The order of the low levels of CH₂⁶⁺ (line with spacings R and 3R/2, R = 1 bohr)

Two electrons move in the continuum around fixed nuclei: C, H(1) and H(2) lie on a line in that order, with spacings R and 3R/2, where R = 1. In atomic units Ĥ = h₁ + h₂ + 1/r₁₂, with h = −∇²/2 − 6/r_C − 1/r_H(1) − 1/r_H(2). Energies omit the nuclear repulsion, 6/1 + 1/1.5 + 6/2.5 ≈ 9.067. The point group is C∞v, of whose rotations about the z axis only multiples of 45° are used to sort the states. Levels are numbered 1¹Σ⁺, 2¹Σ⁺, … in each sector. How much of their order can be proved?

Bounds are rounded outwards (lower ones down, upper ones up). Gaps come from the printed numbers.

The states of h below −1.55 are counted by the eigenvalues above 1 of its Birman–Schwinger kernel. Expanding that in 1950 Sturmians, with a bound on the rest, shows that eigenvalue number 31 is at most 0.981, so there are only 30: 10×σ + 6×π + 3×δ + φ. Gaussian orbitals |i⟩ approximate those, and 6×σ + 3×π + δ more allow for correlation. Bounds on their residuals prove h ≥ Σ eᵢ|i⟩⟨i| − 1.55(1 − P), where P projects on all 44. These are the main ones used below, with their radius about the centre of charge, their mean inverse distance from each kind of centre (which shows where they sit) and their e:

orbital | √⟨r²⟩ | ⟨1/r_C⟩ | ⟨1/r_H(1)⟩ | ⟨1/r_H(2)⟩ | e
1σ | 0.521 | 6.00 | 1.00 | 0.40 | −19.413
2σ | 0.768 | 1.47 | 1.76 | 0.54 | −6.577
1π | 0.955 | 1.54 | 0.90 | 0.40 | −5.767
3σ | 1.24 | 1.54 | 0.66 | 0.34 | −5.486
4σ | 1.6 | 0.80 | 1.04 | 0.99 | −3.816
2π | 1.6 | 0.76 | 0.82 | 0.52 | −3.232
5σ | 1.8 | 0.72 | 0.86 | 0.47 | −3.132
1δ | 1.7 | 0.73 | 0.63 | 0.38 | −2.956
3π | 2.1 | 0.72 | 0.53 | 0.31 | −2.802
6σ | 2.4 | 0.72 | 0.42 | 0.26 | −2.660

Without repulsion a configuration has its bare energy, the sum of its e. A state with an electron outside P is only known to lie above −19.413 − 1.55 = −20.963, a ceiling on every bound from these orbitals. Bazley's projection restores part of the repulsion: by Cauchy–Schwarz, 1/r₁₂ is at least the operator that is (Q r₁₂ Q)⁻¹ on a set Q of configurations and 0 elsewhere, so that replacement lowers every level. Here Q holds all 1936 products, and the true Ĥ in the same space gives upper bounds (25 s). Each gap is relative to the level's distance below the one-electron ion at −19.403.

level | leading configuration (uncertified) | its bare energy | lower | upper | gap
1¹Σ⁺ | (1σ)² 99% | −19.413 − 19.413 = −38.826 | −35.468 | −35.204 | 1.7%
1³Σ⁺ | 1σ 2σ 97% | −19.413 − 6.577 = −25.990 | −24.805 | −24.784 | 0.39%
2¹Σ⁺ | 1σ 2σ 96% | −19.413 − 6.577 = −25.990 | −24.669 | −24.621 | 0.92%
1³Π | 1σ 1π 97% | −19.413 − 5.767 = −25.180 | −23.879 | −23.854 | 0.56%
1¹Π | 1σ 1π 96% | −19.413 − 5.767 = −25.180 | −23.760 | −23.712 | 1.1%
2³Σ⁺ | 1σ 3σ 97% | −19.413 − 5.486 = −24.899 | −23.717 | −23.695 | 0.51%
3¹Σ⁺ | 1σ 3σ 95% | −19.413 − 5.486 = −24.899 | −23.564 | −23.512 | 1.3%
3³Σ⁺ | 1σ 4σ 93% | −19.413 − 3.816 = −23.229 | −22.559 | −22.538 | 0.67%
4¹Σ⁺ | 1σ 4σ 90% | −19.413 − 3.816 = −23.229 | −22.519 | −22.487 | 1.0%
2³Π | 1σ 2π 95% | −19.413 − 3.232 = −22.645 | −21.956 | −21.928 | 1.1%
2¹Π | 1σ 2π 94% | −19.413 − 3.232 = −22.645 | −21.940 | −21.907 | 1.3%
4³Σ⁺ | 1σ 5σ 94% | −19.413 − 3.132 = −22.545 | −21.883 | −21.857 | 1.1%
5¹Σ⁺ | 1σ 5σ 94% | −19.413 − 3.132 = −22.545 | −21.874 | −21.844 | 1.2%
1³Δ | 1σ 1δ 96% | −19.413 − 2.956 = −22.369 | −21.696 | −21.667 | 1.3%
1¹Δ | 1σ 1δ 96% | −19.413 − 2.956 = −22.369 | −21.694 | −21.665 | 1.3%
3³Π | 1σ 3π 94% | −19.413 − 2.802 = −22.215 | −21.577 | −21.553 | 1.1%
3¹Π | 1σ 3π 92% | −19.413 − 2.802 = −22.215 | −21.552 | −21.522 | 1.4%
5³Σ⁺ | 1σ 6σ 93% | −19.413 − 2.660 = −22.073 | −21.480 | −21.456 | 1.2%

The same calculation puts every other level at −21.439 or above, so exactly 5·1 + 4·2 + 5·3 + 4·6 = 52 states lie lower, counting each level's spin and spatial degeneracy. The proved order is 1¹Σ⁺ < 1³Σ⁺ < 2¹Σ⁺ < 1³Π < {1¹Π, 2³Σ⁺} < 3¹Σ⁺ < 3³Σ⁺ < 4¹Σ⁺ < {2³Π, 2¹Π} < {4³Σ⁺, 5¹Σ⁺} < {1³Δ, 1¹Δ} < 3³Π < 3¹Π < 5³Σ⁺, with overlapping enclosures in braces.

Separate Temple–Lehmann bounds with correlated Gaussians narrow 1¹Σ⁺ to [−35.2130192, −35.2130060], 1³Σ⁺ to [−24.786068, −24.785298], 2¹Σ⁺ to [−24.62440, −24.62393], 1³Π to [−23.85797, −23.85624] and 3¹Σ⁺ to [−23.51612, −23.51539].

Where one configuration makes up at least half of both a triplet and a singlet of the same symmetry, the best of these enclosures test Hund's rule. The means are those of the pure configuration in each spin:

configuration | levels | ⟨r₁₂⟩ | ⟨1/r₁₂⟩ | singlet − triplet | lower level
1σ 2σ | 1³Σ⁺, 2¹Σ⁺ | 0.950, 0.916 | 1.25, 1.47 | [0.160898, 0.162138] | triplet
1σ 1π | 1³Π, 1¹Π | 0.874, 0.827 | 1.38, 1.60 | [0.09624, 0.14597] | triplet
1σ 3σ | 2³Σ⁺, 3¹Σ⁺ | 0.964, 0.938 | 1.24, 1.49 | [0.17888, 0.20161] | triplet
1σ 4σ | 3³Σ⁺, 4¹Σ⁺ | 1.78, 1.77 | 0.729, 0.796 | [0.019, 0.072] | triplet
1σ 2π | 2³Π, 2¹Π | 1.64, 1.63 | 0.742, 0.768 | [−0.012, 0.049] | undecided
1σ 5σ | 4³Σ⁺, 5¹Σ⁺ | 1.75, 1.75 | 0.698, 0.714 | [−0.017, 0.039] | undecided
1σ 1δ | 1³Δ, 1¹Δ | 1.60, 1.60 | 0.731, 0.736 | [−0.027, 0.031] | undecided
1σ 3π | 3³Π, 3¹Π | 1.86, 1.85 | 0.685, 0.730 | [0.001, 0.055] | triplet